What does it cost to align the spins of Tb¹¹⁺?

Tb¹¹⁺ (xenon-like terbium) has 54 electrons and a fixed nucleus, with H = Σᵢ(−½∇ᵢ² − 65/rᵢ) + W (continuum, nonrelativistic, atomic units), where W sums 1/rᵢⱼ over 1431 pairs. Bound the lowest energy E(S) at total spin S = 0, 4, 8, 12, 16, 20, 22, 26 and 27, and compare it with the ground state's, E₀.

Bounds, including those on the percentage cost of full polarization, are rounded outwards (lower ones down, upper ones up). Gaps and percentages come from the printed numbers.

The Hartree–Fock determinant [Kr] 4d¹⁰ 4f⁶ 5s² ⁷F gives E₀ ≤ −11192. A multiplet of spin S or more has a component with 27 + S electrons up and 27 − S down, which fill levels separately. Without W, shell n holds n² of each at −2112.5/n²:

S | up, by shell | down, by shell | Σ 1/(2n²) | E(S) ≥
0 | 1 + 4 + 9 + 13 | 1 + 4 + 9 + 13 | 61/16 | −16108
4 | 1 + 4 + 9 + 16 + 1 | 1 + 4 + 9 + 9 | 3041/800 | −16061
8 | 1 + 4 + 9 + 16 + 5 | 1 + 4 + 9 + 5 | 601/160 | −15871
12 | 1 + 4 + 9 + 16 + 9 | 1 + 4 + 9 + 1 | 2969/800 | −15681
16 | 1 + 4 + 9 + 16 + 13 | 1 + 4 + 6 | 539/150 | −15182
20 | 1 + 4 + 9 + 16 + 17 | 1 + 4 + 2 | 1553/450 | −14581
22 | 1 + 4 + 9 + 16 + 19 | 1 + 4 | 169/50 | −14281
26 | 1 + 4 + 9 + 16 + 23 | 1 | 74/25 | −12506
27 | 1 + 4 + 9 + 16 + 24 | 0 | 62/25 | −10478

This already excludes S = 27 for the ground state. Smearing the 54 electrons to Gaussians of width s lowers their repulsion, and their difference from a screening charge (charges q shaped like exp(−r²/a²)) has a positive Coulomb energy. Dropping that square gives Onsager's inequality W ≥ Σᵢu(rᵢ) − D, with u(r) = maxₛ[Σq erf(r/√(a² + s²))/r − 1/(√(2π)s)] and D = ΣΣqq′/√(π(a² + a′²)). That leaves independent electrons, whose lowest levels we add up. In −½∇² − 65/r + u with no condition on the spin, (q, a) = (1.8, 0.023), (6.3, 0.068), (17, 0.18), (28.5, 0.53) gives D ≤ 4002.56 and, per electron, the lower bounds 1s² −1814.56, 2s² −299.61, 2p⁶ −286.97, 3s² −73.10, 3p⁶ −67.22, 3d¹⁰ −55.97, 4s² −20.64, 4p⁶ −18.25, 4d¹⁰ −13.86, 5s² −8.27, 4f⁶ −8.26, so E₀ ≥ −7414.86 − 4002.56 ≥ −11418.

Refitting the screening for each S, and taking a determinant of that spin, brackets each excitation energy:

S | determinant | E(S) ≤ | E(S) ≥ | E(S) − E₀
0 | [Kr] 4d¹⁰ 4f⁶ 5s² | −11192 | −11418 | 0 to 226
4 | [Kr] 4d¹⁰ 4f⁷ 5s | −11192 | −11418 | 0 to 226
8 | [Kr] 4d⁶ 4f⁷ 5s 5p³ 5d | −11167 | −11389 | 0 to 251
12 | [Ar] 3d¹⁰ 4s² 4p³ 4d⁵ 4f⁷ 5s 5p³ 5d⁵ | −11122 | −11336 | 0 to 296
16 | [Ar] 3d⁷ 4s 4p³ 4d⁵ 4f⁷ 5s 5p³ 5d⁵ 5f⁴ | −10938 | −11139 | 53 to 480
20 | [Ne] 3s² 3p⁴ 3d⁵ 4s 4p³ 4d⁵ 4f⁷ 5s 5p³ 5d⁵ 5f⁷ 6s | −10671 | −10854 | 338 to 747
22 | [Ne] 3s 3p³ 3d⁵ 4s 4p³ 4d⁵ 4f⁷ 5s 5p³ 5d⁵ 5f⁷ 6s 6p² | −10512 | −10684 | 508 to 906
26 | 1s² 2s 2p³ 3s 3p³ 3d⁵ 4s 4p³ 4d⁵ 4f⁷ 5s 5p³ 5d⁵ 5f⁷ 5g³ 6s 6p³ | −9231 | −9362 | 1830 to 2187
27 | 1s 2s 2p³ 3s 3p³ 3d⁵ 4s 4p³ 4d⁵ 4f⁷ 5s 5p³ 5d⁵ 5f⁷ 5g³ 6s 6p³ 6d | −7354 | −7462 | 3730 to 4064

Here are the certificates for four of these rows. For S = 12, (q, a) = (2.5, 0.027), (8.9, 0.088), (21.1, 0.24), (20.9, 0.75) and D ≤ 3760.41 (the unrounded sum of self-energies near 92.3, 359, 740, 232 and cross terms near 273, 246, 78.6, 829, 278, 632). For S = 16, (q, a) = (2.6, 0.027), (9.1, 0.089), (20.5, 0.26), (21.4, 0.84) and D ≤ 3514.33 (the unrounded sum of self-energies near 99.9, 371, 645, 217 and cross terms near 287, 230, 74.7, 766, 260, 563). For S = 22, (q, a) = (2.5, 0.027), (9.5, 0.09), (17.9, 0.3), (23.5, 0.89) and D ≤ 3092.95 (the unrounded sum of self-energies near 92.3, 400, 426, 248 and cross terms near 285, 168, 74.5, 613, 282, 505). For S = 27, (q, a) = (2.2, 0.04), (7.2, 0.12), (18.1, 0.32), (26, 0.88) and D ≤ 2524.62 (the unrounded sum of self-energies near 48.3, 172, 408, 306 and cross terms near 141, 139, 73.3, 430, 238, 567). Lower bounds on the filled levels:

subshell | S = 12 | S = 16 | S = 22 | S = 27
1s | 1↑ 1↓ −1822.11 | 1↑ 1↓ −1830.61 | 1↑ 1↓ −1850.24 | 1↑ −1918.18
2s | 1↑ 1↓ −305.71 | 1↑ 1↓ −314.48 | 1↑ 1↓ −330.90 | 1↑ −364.61
2p | 3↑ 3↓ −293.27 | 3↑ 3↓ −302.19 | 3↑ 3↓ −319.20 | 3↑ −358.04
3s | 1↑ 1↓ −78.22 | 1↑ 1↓ −84.07 | 1↑ −94.85 | 1↑ −107.90
3p | 3↑ 3↓ −72.40 | 3↑ 3↓ −78.46 | 3↑ −89.69 | 3↑ −104.12
3d | 5↑ 5↓ −61.25 | 5↑ 2↓ −67.97 | 5↑ −80.32 | 5↑ −96.64
4s | 1↑ 1↓ −24.50 | 1↑ −27.19 | 1↑ −31.97 | 1↑ −36.55
4p | 3↑ −22.07 | 3↑ −24.76 | 3↑ −29.61 | 3↑ −34.53
4d | 5↑ −17.59 | 5↑ −20.33 | 5↑ −25.37 | 5↑ −30.58
4f | 7↑ −11.86 | 7↑ −14.61 | 7↑ −20.06 | 7↑ −24.96
5s | 1↑ −9.61 | 1↑ −10.49 | 1↑ −12.27 | 1↑ −13.67
5p | 3↑ −8.66 | 3↑ −9.50 | 3↑ −11.23 | 3↑ −12.68
5d | 5↑ −7.01 | 5↑ −7.75 | 5↑ −9.39 | 5↑ −10.79
5f | empty | 4↑ −5.67 | 7↑ −7.13 | 7↑ −8.23
5g | empty | empty | empty | 4↑ −5.24
6s | empty | empty | 1↑ −5.94 | 1↑ −6.34
6p | empty | empty | 2↑ −5.50 | 3↑ −5.90

So E(12) ≥ −7575.42 − 3760.41 ≥ −11336, E(16) ≥ −7623.82 − 3514.33 ≥ −11139, E(22) ≥ −7590.83 − 3092.95 ≥ −10684 and E(27) ≥ −4936.40 − 2524.62 ≥ −7462. As −11139 > −11192, every ground state of Tb¹¹⁺ has S ≤ 15. S = 12 is not excluded: its determinant is 70 above the best one, but its gap is 214. Between neighbouring rows the bounds prove E(16) < E(20), E(22) < E(26) and E(26) < E(27).

Each gap, split by evaluating the steps in the determinant, against its exchange energy X (uncertified):

S | gap | smearing loss | dropped square | the rest | X | gap/X
0 | 226 | 98 | 126 | 2 | 236 | 0.96
4 | 226 | 98 | 125 | 3 | 238 | 0.95
8 | 222 | 96 | 123 | 3 | 236 | 0.94
12 | 214 | 92 | 119 | 3 | 235 | 0.91
16 | 201 | 86 | 112 | 3 | 229 | 0.88
20 | 183 | 78 | 103 | 2 | 222 | 0.82
22 | 172 | 72 | 98 | 2 | 221 | 0.78
26 | 131 | 53 | 76 | 2 | 203 | 0.65
27 | 108 | 39 | 67 | 2 | 187 | 0.58

From S = 0 to 27 the antiparallel pairs, which no Fermi hole keeps apart, go from 729 to 0, and the smearing loss from 42% to 21% of X. Full polarization costs between 33.3% and 35.6% of the total binding energy.